Bottom of the lowest band, from local energies, in a simple cubic lattice with space group P4₂32

A particle in the infinite continuum has H = −∇² + V, where

V = −1.5 C₁ − 0.4 C₂
C₁ = sin x sin y sin z
C₂ = cos 2x cos y − cos 2x cos z + cyclic

Lengths are in units of a/2π and energies of (2πħ/a)²/2m, for a cube of side a. Reciprocal vectors G = (h, j, l) have integer entries, and |G|² = h² + j² + l². Bound the least energy E₀, which is measured from V's mean. “+ cyclic” adds the two images, under x → y → z → x, of all the terms before it in its sum.

Bounds and percentage ranges are rounded outwards (lower limits down, upper ones up). Percentages come from the printed numbers.

Term by term V ≥ −(1.5×1 + 0.4×6) = −3.9, and subdividing the cell proves V ≥ v = −1.61. To improve on E₀ ≥ −1.61, write H = (∇ + ∇S)†·(∇ + ∇S) + ε, with S real and periodic. Here ε = V + ∇²S − |∇S|² is the local energy of exp(−S). The first term is nonnegative and annihilates exp(−S), so min ε ≤ E₀ ≤ max ε (Barta).

Build S from C₁ and C₂. Each symmetrized wave C below has −∇²C = tC, so its coefficient in ∇Cᵢ·∇Cⱼ is that in CᵢCⱼ times (tᵢ + tⱼ − t)/2.

wave | t | size at most
C₁ | 3 | 1
C₂ | 5 | 6
C₃ = cos(x + y) + cos(x − y) + cyclic | 2 | 6
C₄ = cos 2x + cos 2y + cos 2z | 4 | 3
C₅ = cos 2x cos y cos z + cyclic | 6 | 3
C₆ = cos(2x + 2y) + cos(2x − 2y) + cyclic | 8 | 6
C₇ = cos 3x cos y + cos 3x cos z + cyclic | 10 | 6
C₈ = cos 2x cos 2y cos 2z | 12 | 1
C₉ = cos 3x cos 2y cos z + cos 3x cos y cos 2z + cyclic | 14 | 6
C₁₀ = sin 3x sin 2y sin z − sin 3x sin y sin 2z + cyclic | 14 | 6
C₁₁ = cos 4x + cos 4y + cos 4z | 16 | 3
C₁₂ = cos 4x cos y cos z + cyclic | 18 | 3
C₁₃ = cos(3x + 3y) + cos(3x − 3y) + cyclic | 18 | 6
C₁₄ = cos 4x cos 2y + cos 4x cos 2z + cyclic | 20 | 6

C₁² = 1/8 − (1/8) C₄ + (1/16) C₆ − (1/8) C₈, so |∇C₁|² = 3/8 − (1/8) C₄ − (1/16) C₆ + (3/8) C₈
C₁C₂ = (1/4) C₁₀, so ∇C₁·∇C₂ = −(3/4) C₁₀
C₂² = 3/2 − (3/4) C₃ + (1/2) C₄ + 2 C₅ − (1/2) C₆ − (1/2) C₇ − 3 C₈ + C₉ + (1/2) C₁₁ − C₁₂ − (1/4) C₁₃ + (1/4) C₁₄, so |∇C₂|² = 15/2 − 3 C₃ + (3/2) C₄ + 4 C₅ − (1/2) C₆ + 3 C₈ − 2 C₉ − (3/2) C₁₁ + 4 C₁₂ + C₁₃ − (5/4) C₁₄

For S = s₁C₁ + s₂C₂, ε has mean −0.375 s₁² − 7.5 s₂², and its terms include C₁ times −1.5 − 3 s₁ and C₂ times −0.4 − 5 s₂.

The coefficients −0.5 and −0.08 would make ∇²S cancel V. Taking just that, S = −0.5 C₁ − 0.08 C₂ gives
ε = −0.14175 + 0.0192 C₃ + 0.02165 C₄ − 0.0256 C₅ + 0.018825 C₆ − 0.11295 C₈ + 0.0128 C₉ + 0.06 C₁₀ + 0.0096 C₁₁ − 0.0256 C₁₂ − 0.0064 C₁₃ + 0.008 C₁₄.
The waves add up to at most 1.1117 in size, so E₀ ≥ −1.254.

Tuned for the true minimum, S = −0.42 C₁ − 0.069 C₂ gives
ε = −0.1018575 − 0.24 C₁ − 0.055 C₂ + 0.014283 C₃ + 0.0149085 C₄ − 0.019044 C₅ + 0.0134055 C₆ − 0.080433 C₈ + 0.009522 C₉ + 0.04347 C₁₀ + 0.0071415 C₁₁ − 0.019044 C₁₂ − 0.004761 C₁₃ + 0.00595125 C₁₄.
Subdivision proves −0.313 ≤ ε ≤ 0.25 everywhere.

Since min ε is concave in S, it can be maximized numerically, and then proved by subdivision. The listed waves join S in order of their terms' sizes in the last ε above. The shortfall is measured from the upper end of −0.1406 ≤ E₀ ≤ −0.1405, which Ritz's method and a Schur complement give in 608 fully symmetric functions (the ground state is positive, so it has that symmetry).

waves in S | rounded coefficients of C₁, C₂ | E₀ ≥ | relative shortfall | time
C₁ and C₂ | −0.43, −0.070 | −0.312 | 122% | 0.5 s
+ C₃, C₁₀ | −0.44, −0.072 | −0.266 | 89% | 0.6 s
+ C₅, C₆, C₈ | −0.49, −0.075 | −0.206 | 47% | 0.6 s
+ C₄, C₇, C₉, C₁₁, C₁₂, C₁₃, C₁₄ | −0.48, −0.078 | −0.163 | 16% | 0.8 s

Add one wave to C₁ and C₂ and optimize again, for six of the twelve others. C₃ with a rounded coefficient of 0.015 gives E₀ ≥ −0.278 (removing 20% of the shortfall), C₅ with −0.016 gives −0.272 (23%), C₆ with 0.0020 gives −0.306 (3.5%), C₉ with 0.0030 gives −0.290 (13%) and C₁₀ with 0.00064 gives −0.290 (13%). C₈ removes little or nothing.

Second-order perturbation theory gives −1.5²×(1/8)/3 − 0.4²×(3/2)/5 ≈ −0.14175, which is provably too low, by 0.81% to 0.89% of |E₀|.